Ground-state phase diagram of the 4-state Potts model on the Cairo pentagonal lattice

The infinite Cairo pentagonal lattice has sites (0,0), (4,4) of type A and (1,−3), (−3,−1), (3,1), (−1,3) of type B, repeated with periods (8,0) and (0,8), with metric R² = x² + y². Each site has one of 4 colours s, and H = Σ J δ(sᵢ, sⱼ), counting each pair once, with couplings labelled by symmetry class.

class | R² | example | pairs per site
1 | 8 | (5,−1) to (3,1), B–B | 1/3
2 | 10 | (0,0) to (3,1), A–B | 4/3
6 | 40 | (−3,−1) to (3,1), B–B | 2/3

Bound the ground-state energy per site, E₀, for all real J₁, J₂ and J₆.

With spatial averages P = ⟨δ(sᵢ, sⱼ)⟩, the energy per site is E = (1/3)J₁P₁ + (4/3)J₂P₂ + (2/3)J₆P₆. An inequality that holds in every state of a small cluster can be averaged over all the cluster's symmetry images. That makes it a linear constraint on these moments in any configuration, periodic or not. Below, a, b, c, … are the values on a cluster's sites, in order, and brackets give the classes of their pairs.

On the straight row a (−3,−1), b (0,0), c (3,1) [ab, bc in class 2; ac in 6], weights 1, −1, 1 give ⟨Σ N²⟩ = 3 − 4P₂ + 2P₆ ≥ 1, or L₁ = 1 − 2P₂ + P₆ ≥ 0. Here N is the total weight of the sites of one colour, and 4 integers with a given sum have the least Σ N² when as equal as possible.
On the 5-site cluster a (4,4), b (3,1), c (0,0), d (−1,3), e (1,5) [de in 1; ab, bc, cd, ea in 2], one of a = b, b = c, c = d, d ≠ e, e = a must fail. Their failure rates obey 4(1 − P₂) + (P₁) ≥ 1, or L₂ = 3 + P₁ − 4P₂ ≥ 0.

These, with the obvious P₁ ≥ 0, 1 − P₁ ≥ 0, P₂ ≥ 0, P₆ ≥ 0 and 1 − P₆ ≥ 0, enclose a polytope with 9 vertices. As E is linear, its least value at a vertex bounds E₀ from below.

vertex | k with Lₖ = 0 | P₁ | P₂ | P₆ | E
I | 1, 2 | 1 | 1 | 1 | (J₁ + 4J₂ + 2J₆)/3
II | – | 1 | 0 | 1 | (J₁ + 2J₆)/3
III | 1 | 0 | 1/2 | 0 | 2J₂/3
IV | – | 0 | 0 | 0 | 0
V | 1 | 1 | 1/2 | 0 | (J₁ + 2J₂)/3
VI | – | 1 | 0 | 0 | J₁/3
VII | 2 | 0 | 3/4 | 1 | (3J₂ + 2J₆)/3
VIII | 1, 2 | 0 | 3/4 | 1/2 | (3J₂ + J₆)/3
IX | – | 0 | 0 | 1 | 2J₆/3

Periodic structures realize these:
I: colour 1 everywhere.
II: colour 1 on type A and colour 2 on type B.
III: colour 1 where x ≡ 0, 5, 7 mod 8; otherwise colour 2 (6-site cell).
IV: colour 1 where x ≡ 4 mod 8; colour 2 for 0; colour 3 for 5, 7; otherwise colour 4 (6-site cell).
V: colour 1 at (5,−1), (3,1), (−1,3), (4,4), (1,5); otherwise colour 2, with periods (8,8), (8,−8) (12-site cell).
VI: colour 1 where x + y ≡ 4 mod 16; colour 2 for 2, 6; colour 3 for 0, 8; otherwise colour 4 (12-site cell).
VII: colour 1 at (1,−3), (−3,−1), (0,0), (3,1), (−1,3); otherwise colour 2, with periods (8,8), (8,−8) (12-site cell).
VIII: colour 1 at (1,−3), (−3,−1), (5,−1), (0,0), (−1,3), (−4,4); otherwise colour 2, with periods (8,8), (8,−8) (12-site cell).
IX: colour 1 at (0,0); colour 2 at (−4,4), (4,4), (0,8); colour 3 at (−3,−1), (3,1), (7,3), (1,5); otherwise colour 4, with periods (8,8), (8,−8) (12-site cell).

As all 9 are realized, the bound is always exact. A realized vertex is a ground state wherever no adjacent vertex (in brackets) is lower, for example:
III: J₂ ≤ 0 (IV), J₁ ≥ 0 (V), J₂ + J₆ ≥ 0 (VIII).
IV: J₂ ≥ 0 (III), J₁ ≥ 0 (VI), J₆ ≥ 0 (IX).
V: J₂ + J₆ ≥ 0 (I), J₁ ≤ 0 (III), J₂ ≤ 0 (VI).
VI: J₆ ≥ 0 (II), J₁ ≤ 0 (IV), J₂ ≥ 0 (V).
VII: J₁ + J₂ ≥ 0 (I), J₆ ≤ 0 (VIII), J₂ ≤ 0 (IX).
VIII: J₁ + J₂ + J₆ ≥ 0 (I), J₂ + J₆ ≤ 0 (III), J₆ ≥ 0 (VII).
IX: J₁ ≥ 0 (II), J₆ ≤ 0 (IV), J₂ ≥ 0 (VII).

The last table starts from the box in which each moment has its own range, and admits the Lₖ by cluster size. It counts the region's vertices and those that a structure realizes. The searches whose results were kept took under 0.01 s, with candidate clusters and inequalities already listed.

inequalities | vertices | realized | relative volume
none | 8 | 5 | 1.37
up to 3 sites | 8 | 7 | 1.03
up to 5 sites | 9 | 9 | 1.00